Magnetization steps of spins 1 on a 15-site fragment of the triangular lattice

All 15 sites have spin s = 1. H = Σ J Sᵢ·Sⱼ over 24 bonds:
J = 1 on 1–2, 1–5, 1–6, 2–3, 2–6, 3–4, 3–7, 4–7, 4–8, 5–6, 5–9, 6–9, 7–8, 7–10, 8–10, 9–11, 10–13, 11–12, 11–14, 12–13, 12–14, 12–15, 13–15, 14–15
Bound the lowest energy E(S) of each total spin. With M the total Sᶻ, which M are provably the ground state's in H − hM?

Bounds on E(S) are rounded outwards (lower ones down, upper ones up), and the largest ε is rounded up. Gaps come from the printed bounds.

The polarized state has E(15) = 24×1 = 24. A magnon Σ uᵢS⁻ᵢ lowers this by ε if εuᵢ = Σⱼ J sⱼ(uᵢ − uⱼ). Here Σⱼ J sⱼ is 3 on {1…5,8,9,10,11,13,14,15} and 4 on {6,7,12}, which leads to ε(ε − 3)²(ε − 5)²(ε⁵ − 16ε⁴ + 94ε³ − 243ε² + 252ε − 63)² = 0. The largest ε is just under 5.3876 (2-fold). With each spin split into 2s spins 1/2, magnons are bosons whose hard cores and SᶻSᶻ repulsion (J > 0) only raise the energy, so E(15 − k) ≥ 24 − 5.3876k, and ε is the saturation field.

For S = 9, split H − 4M into solvable pieces, whose minima add up to a lower bound. S(A) sums the spins on the sites A, and a ⊗ b → c gives the sizes of two spins and of their sum. M′ is a piece's own M:
  S₁·S₅ − 2M′ is least at 1 ⊗ 1 → 1: −1 − 2×1 = −3; likewise S₄·S₈ and S₁₄·S₁₅
  S₂·S₃ − 2M′ is least at 1 ⊗ 1 → 1: −1 − 2×1 = −3; likewise S₉·S₁₁ and S₁₀·S₁₃
  0.5 S(1,2,6)² − 2M′ is least at spin 1: 0.5×2 − 2×1 = −1; likewise S(3,4,7)², S(5,6,9)², S(7,8,10)², S(11,12,14)² and S(12,13,15)²
The pieces' fields total 2×2 = 4 on every site. Subtract the squares' s(s+1) terms, 18. The sum is −3×3 − 3×3 − 6×1 − 18 = −42, so at M = S, E(S) ≥ −42 + 4S.

A moment bound minimizes ⟨H⟩ requiring only ⟨O†O⟩ ≥ 0 for spin polynomials O of a given degree, and that S² acts as S(S+1) in the moments used. From degree 2 it also uses two facts about a sector's lowest state: ⟨[H, Sᵢ·Sⱼ×Sₖ]⟩ = 0, and ⟨[O, [H, O]]⟩ ≥ 0 for O = Σ c Sᵢ·Sⱼ. At S = 9 the sizes are 21 (<0.1 s) and 987 (2 s) moments. Certified bounds on E(S), with the pieces retuned for each S:
S | multiplets | magnons ≥ | pieces ≥ | degree 1 ≥ | degree 2 ≥ | trial ≤
14 | 14 | 18.612 | 18.200 | 5.883 | 18.230 | 18.613
13 | 105 | 13.224 | 12.400 | 1.158 | 12.871 | 13.366
12 | 545 | 7.837 | 6.600 | −3.188 | 7.920 | 8.321
11 | 2170 | 2.449 | 2.000 | −7.188 | 3.374 | 4.024
10 | 6993 | −2.938 | −2.000 | −10.854 | −0.769 | −0.063
9 | 18,837 | −8.326 | −6.000 | −14.188 | −4.516 | −3.906
8 | 43,290 | −13.714 | −10.000 | −17.188 | −7.879 | −6.982
7 | 85,995 | −19.101 | −14.000 | −19.854 | −10.876 | −9.801
6 | 148,785 | −24.489 | −18.000 | −22.188 | −13.516 | −12.455
5 | 224,796 | −29.876 | −20.000 | −24.188 | −15.800 | −14.740
4 | 295,659 | −35.264 | −22.000 | −25.854 | −17.725 | −16.672
3 | 334,425 | −40.652 | −24.000 | −27.188 | −19.279 | −18.337
2 | 315,420 | −46.039 | −26.000 | −28.188 | −20.443 | −19.600
1 | 227,475 | −51.427 | −28.000 | −28.854 | −21.196 | −20.473
0 | 83,097 | −56.814 | −28.500 | −29.188 | −21.538 | −21.046

Relative to the spectrum's width, about 24 + 21.046 = 45.046, the worst gaps to the trial energies are 79% for magnons (at S = 0), 17% for pieces (at S = 1), 28% for degree 1 (at S = 14) and 2.4% for degree 2 (at S = 7).

M = S is lowest wherever its trial energy − hS is below the lower bound − hS′ of every other spin S′. That proves no step below saturation.